Lower bounds from spin-reflection positivity for a C₁₂H₁₂ hydrocarbon with one hexagon in the Pariser–Parr–Pople model

The molecule is C₁₂H₁₂, with the SMILES C=CC1=C(C=C)C(=C)C(=C)C=C1. Its 12 carbons, numbered in that order, have one π orbital each, and the 12 bonds are 1–2–3–4–5–6, 7–8, 9–10, 11–12, 3–12, 4–7, 7–9 and 9–11. The Hamiltonian is H = −Σ tᵢⱼhᵢⱼ + U Σ nᵢ↑nᵢ↓ + Σ Vᵢⱼ(nᵢ − 1)(nⱼ − 1), where hᵢⱼ = Σσ (c†ᵢσ cⱼσ + h.c.) hops along a bond. The hopping tᵢⱼ is 2.2 eV on 2–3, 3–12, 4–5, 4–7, 7–9 and 9–11, and 2.6 eV on the other bonds, with U = 11.26 eV. The geometry is idealized as flat, with bonds of 1.4 Å, regular rings, radial bonds from the rings and 120° angles in the chains; 1–2–3–4 and 3–4–5–6 are trans. The last sum has each pair of atoms once. At r Å apart, Vᵢⱼ is Ohno's form U/√(1 + (Ur/14.4)²) rounded to 0.01 eV, which at the shortest distances gives 7.59 eV at 1.40 Å, 5.25 eV at 2.425 Å and 4.68 eV at 2.80 Å.

E(M) is the lowest energy of this finite lattice model with 12 π electrons and Sᶻ = M, that is, with total spin at least M. We certify these energies and the spin gap.

Bounds are rounded outwards (lower ones down, upper ones up), unless marked ≈. Differences and percentages come from the printed numbers, and errors marked < are rounded up.

Atoms 1, 3, 5, 7, 10 and 11 form one sublattice, against six in the other, and we start from half the difference, M = 0. Exchange particles and holes for the down spins, with a sign on one sublattice. A state becomes a 924×924 matrix W, indexed by the occupations a of six up electrons and b of six down holes. H acts as L(W) = TW + WT + D∘W, where T is the spinless hopping, ∘ multiplies entries, and D(a, b) = ½Σᵢⱼ Vᵢⱼ(aᵢ − bᵢ)(aⱼ − bⱼ) with Vᵢᵢ = 11.26 eV. Moving one electron from atom 1 to 2 costs D = 11.26 − 7.59 = 3.67 eV. The matrix V has no eigenvalue below 1.58 eV, so the cross term −a·Vb is minus a Gram matrix.

Replacing a Hermitian W by |W| can't raise that term and changes no other, so some lowest state has W₀ ⪰ 0 (Lieb). If W ≻ 0 and L(W) ⪰ eW, then E(0) tr(W₀W) = tr(W₀L(W)) ≥ e tr(W₀W). This matrix form of Barta's bound needs only 924×924 factorizations for 853,776 amplitudes. The Hückel levels are ±5.526, ±3.962, ±3.487, ±2.600, ±1.952 and ±0.797 eV. W = 1 has L(W) = 2T, so the lowest six give e ≈ 2×(−18.324) = −36.648 eV. The best determinant found gives −24.50228 eV and a converged Lanczos vector −26.39866 eV. Errors below are measured from the latter, as shares of the correlation energy between the two, 1.89638 eV.

The matrix exp(−βT) is a projected spin-density-wave state, and multiplying its entries by exp(−gD), a Jastrow factor, keeps it positive (β and g are in 1/eV). With tr W² = 1 and δ = 10⁻⁷ added to the diagonal, the largest e and the Rayleigh quotient bracket E(0) (a dash is below −100):

β | g = 0 | g = 0.02 | g = 0.05 | g = 0.07 | g = 0.1
0.3 | [−36.4, −23.3] | [−29.0, −23.0] | [−28.3, −22.3] | [−28.6, −21.7] | [−29.2, −20.7]
0.5 | [–, −24.9] | [−74, −25.2] | [−29.7, −25.3] | [−27.35, −25.1] | [−28.2, −24.6]
0.7 | [–, −24.9] | [–, −25.49] | [−46, −25.95] | [−29.7, −26.03] | [−28.4, −25.85]
1.5 | [–, −24.3] | [–, −25.1] | [−73, −25.90] | [−55, −26.16] | [−45, −26.23]
3 | [–, −24.2] | [–, −24.9] | [–, −25.78] | [–, −26.07] | [–, −26.17]
10 | [–, −24.1] | [–, −24.9] | [–, −25.77] | [–, −26.05] | [–, −26.17]

The best lower bound here, at β = 0.5 and g = 0.07, errs by 50%, and the best upper bound, at β = 1.5 and g = 0.1, by 8.9%. The latter state's own lower bound is worse than that of W = 1. Lanczos vectors grown from W = 1 needn't be positive, so δ is tuned for their lower bounds.

steps | least eigenvalue of W | δ | E(0) ≥ | error | E(0) ≤ | error
4 | −0.04 | 0.1 | −31.44 | 266% | −20.176 | 328%
8 | −0.01 | 0.1 | −27.86 | 77% | −25.651 | 39%
12 | −0.006 | 0.1 | −29.72 | 175% | −26.359 | 2.1%
16 | −6×10⁻⁴ | 0.01 | −28.56 | 114% | −26.3968 | 0.098%
24 | −4×10⁻⁵ | 3×10⁻⁴ | −26.63 | 12% | −26.39865 | 0.00053%
32 | −8×10⁻⁷ | 10⁻⁵ | −26.410 | 0.60% | −26.39866 | <0.0006%

After 84 Lanczos steps, W's eigenvalues begin 0.904, 0.244, 0.170, 0.160 and 0.132, and six of the 924 are below 10⁻⁷. With δ = 10⁻⁹ it proves −26.39867 ≤ E(0) ≤ −26.39866 eV, in 7.0 s. Other sectors go the same way.

M | size of W | free electrons | E(M) ≥ | E(M) ≤ | E(M) − E(M − 1)
0 | 924 | −36.648 | −26.3987 | −26.3986 | –
1 | 792 | −35.054 | −24.9941 | −24.9940 | [1.4045, 1.4047]
2 | 495 | −31.150 | −21.9179 | −21.9177 | [3.0761, 3.0764]
3 | 220 | −25.950 | −18.0223 | −18.0222 | [3.8954, 3.8957]
4 | 66 | −18.976 | −13.2100 | −13.2099 | [4.8122, 4.8124]
5 | 12 | −11.052 | −7.3865 | −7.3864 | [5.8234, 5.8236]
6 | 1 | 0.000 | 0.0000 | 0.0000 | [7.3864, 7.3865]

So the ground state is a singlet, and the lowest state of higher spin is 1.4045 to 1.4047 eV above it, against 1.594 eV for free electrons.